Ground-state bootstrap of a pair of quartic oscillators

On the whole of ℝ², with ħ = 1, H = ½(p_x² + p_y²) + V and
  V = (x⁴ + y⁴) + 0.5x²y².
Bound the ground energy E₀ on both sides.

Bounds, including derived ones, are rounded outwards (lower ones down, upper ones up). Widths and growth factors come from the printed numbers, and keep two significant digits.

Expanded, V = x⁴ + 0.5x²y² + y⁴. The ground state is invariant under y → −y, x → −x and (x, y) → (y, x). The partial derivatives of V are
  V_x = 4x³ + xy²
  V_y = x²y + 4y³
Stationarity, ⟨[H, O]⟩ = 0, gives
  O = xp_x: ⟨p_x²⟩ = 4⟨x⁴⟩ + ⟨x²y²⟩
So E₀ = ⟨ε⟩, with ε = 3x⁴ + 1.5x²y² + 3y⁴.

Every state has ⟨O†O⟩ ≥ 0, and the ground state also has ⟨O†[H, O]⟩ ≥ 0, as O cannot lower its energy. For O = ∂_x + W, with a polynomial W, these are ⟨P⟩ ≥ 0 and ⟨N⟩ ≥ 0, where
  P = xV_x + W² − W_x, N = ½V_xx − 2WV_x + 0.5|∇W|², and likewise in the other variables.

From below:
  O = ∂_x + 1.4x: P₁ = 4x⁴ + x²y² + 1.96x² − 1.4
  O = ∂_y + 1.4y: P₂ = x²y² + 4y⁴ + 1.96y² − 1.4
  ε − 0.5P₁ − 0.5P₂ = x⁴ + 0.5x²y² + y⁴ − 0.98x² − 0.98y² + 1.4
This equals 1 + vᵀGv, where the positive pivots of G's Gaussian elimination show that it is a sum of squares:
  v = (y², x², 1), G = [1, 0.25, −0.49; 0.25, 1, −0.49; −0.49, −0.49, 0.4], pivots ≈ 1.0, 0.94, 0.016
Hence E₀ ≥ 1.

From above:
  O = ∂_x + 2.6x: N₃ = −20.8x⁴ − 5.2x²y² + 6x² + 0.5y² + 3.38
  O = ∂_y + 2.6y: N₄ = −5.2x²y² − 20.8y⁴ + 0.5x² + 6y² + 3.38
  −ε − 0.2N₃ − 0.2N₄ = 1.16x⁴ + 0.58x²y² + 1.16y⁴ − 1.3x² − 1.3y² − 1.352
This equals −1.96 + vᵀGv:
  v = (y², x², 1), G = [1.16, 0.29, −0.65; 0.29, 1.16, −0.65; −0.65, −0.65, 0.608], pivots ≈ 1.2, 1.1, 0.025
Hence E₀ ≤ 1.96.

From below:
  O = ∂_x + 1.19x + 0.665x³ + 0.17xy²: P₅ = 0.442225x⁶ + 0.2261x⁴y² + 0.0289x²y⁴ + 5.5827x⁴ + 1.4046x²y² − 0.5789x² − 0.17y² − 1.19
  O = ∂_x + 1.19x + 0.664x³ + 0.174xy²: N₆ = −5.312x⁶ − 2.72x⁴y² − 0.348x²y⁴ − 7.535968x⁴ − 1.97284x²y² + 0.015138y⁴ + 8.37048x² + 0.70706y² + 0.70805
  O = ∂_y + 1.19y + 0.17x²y + 0.665y³: P₇ = 0.0289x⁴y² + 0.2261x²y⁴ + 0.442225y⁶ + 1.4046x²y² + 5.5827y⁴ − 0.17x² − 0.5789y² − 1.19
  O = ∂_y + 1.19y + 0.174x²y + 0.664y³: N₈ = −0.348x⁴y² − 2.72x²y⁴ − 5.312y⁶ + 0.015138x⁴ − 1.97284x²y² − 7.535968y⁴ + 0.70706x² + 8.37048y² + 0.70805
  ε − 0.604P₅ − 0.0503N₆ − 0.604P₇ − 0.0503N₈ = 0.0000897x⁶ + 0.0003004x⁴y² + 0.0003004x²y⁴ + 0.0000897y⁶ + 0.006346949x⁴ + 0.001710904x²y² + 0.006346949y⁴ − 0.004264662x² − 0.004264662y² + 1.36629017
This equals 1.3644 + 0.0000897x⁶ + Σ vᵀGv:
  v = (y², x², 1), G = [0.006346949, 0.000855452, −0.002132331; 0.000855452, 0.006346949, −0.002132331; −0.002132331, −0.002132331, 0.00189017], pivots ≈ 0.0063, 0.0062, 6.3×10⁻⁴
  v = (y³, x²y), G = [0.0000897, 0.0001502; 0.0001502, 0.0003004], pivots ≈ 9.0×10⁻⁵, 4.9×10⁻⁵
Hence E₀ ≥ 1.3644.

Give weight 1 to x and y and weight 2 to each momentum. Both conditions, for all O up to a total weight, and stationarity, for products of two such O, form a semidefinite program in the moments. Its least and greatest ⟨H⟩ bound E₀, and its duals are checked exactly. The width between the bounds is relative to the zero-point energy, E₀ − min V ≈ 1.38.

constraints | free moments | lower | upper | width | seconds
⟨V⟩ with position moments only | 3 | 0 | none | — | 0.02
weight 2, without ⟨O†[H, O]⟩ ≥ 0 | 3 | 1.01 | none | — | 0.02
weight 2 (8 operators) | 3 | 1.01 | 1.93 | 0.67 | 0.03
weight 3 (16 operators) | 6 | 1.3719 | 1.417 | 0.033 | 0.05
weight 4 (30 operators) | 10 | 1.375384 | 1.37609 | 5.1×10⁻⁴ | 0.08
weight 5 (50 operators) | 15 | 1.37540071 | 1.37540159 | 6.4×10⁻⁷ | 0.1
weight 6 (80 operators) | 21 | 1.37540074 | 1.37540076 | 1.4×10⁻⁸ | 0.3

Trial states give E₀ ≤ 1.37592 (Hartree product) and E₀ ≤ 1.37540075 (44 oscillator states a variable). The bootstrap's upper bound passes the first at weight 5.

With constraints left out at weight 4, each bound's distance from the opposite end of the best interval, [1.37540074, 1.37540075], grows by the factor in brackets:

restriction | lower | upper
momenta appear in no product | 1.3666 (×530) | 1.93 (×800)
no product of two momenta | 1.37526 (×8.4) | 1.37609 (×1.0)
no O above weight 2 mixes variables | 1.3733 (×130) | 1.3830 (×11)
⟨O†O⟩ only without momenta | 1.03 (×21000) | 1.470 (×140)
⟨O†O⟩ only to weight 3 | 1.3720 (×200) | 1.389 (×20)

The same constraints bound other means. The further columns are uncertified.

mean of | certified at weight 4 | a loose optimum at weight 2, without ⟨O†[H, O]⟩ ≥ 0 | Hartree product state
x² | [0.27771, 0.27839] | 0.3684 | 0.28
x²y² | [0.07508, 0.07574] | 0.14 | 0.077
x⁴ | [0.21032, 0.21056] | 0.1357 | 0.21
p_x² | [0.91692, 0.91740] | 0.68 | 0.92

The loose optimum has ⟨x⁴⟩/⟨x²⟩² = 1.00, as if |x| took a single value, while the true ratio is in [2.713, 2.731]. The covariance of x² and y² is in [−0.0025, −0.0013], so they are anticorrelated. O = x − 0.08x³ − 0.02xy² has zero mean, ⟨O[H, O]⟩ ≤ 0.4344 and ⟨O²⟩ ≥ 0.2427, so E₁ − E₀ ≤ 1.790 (diagonalization gives 1.783).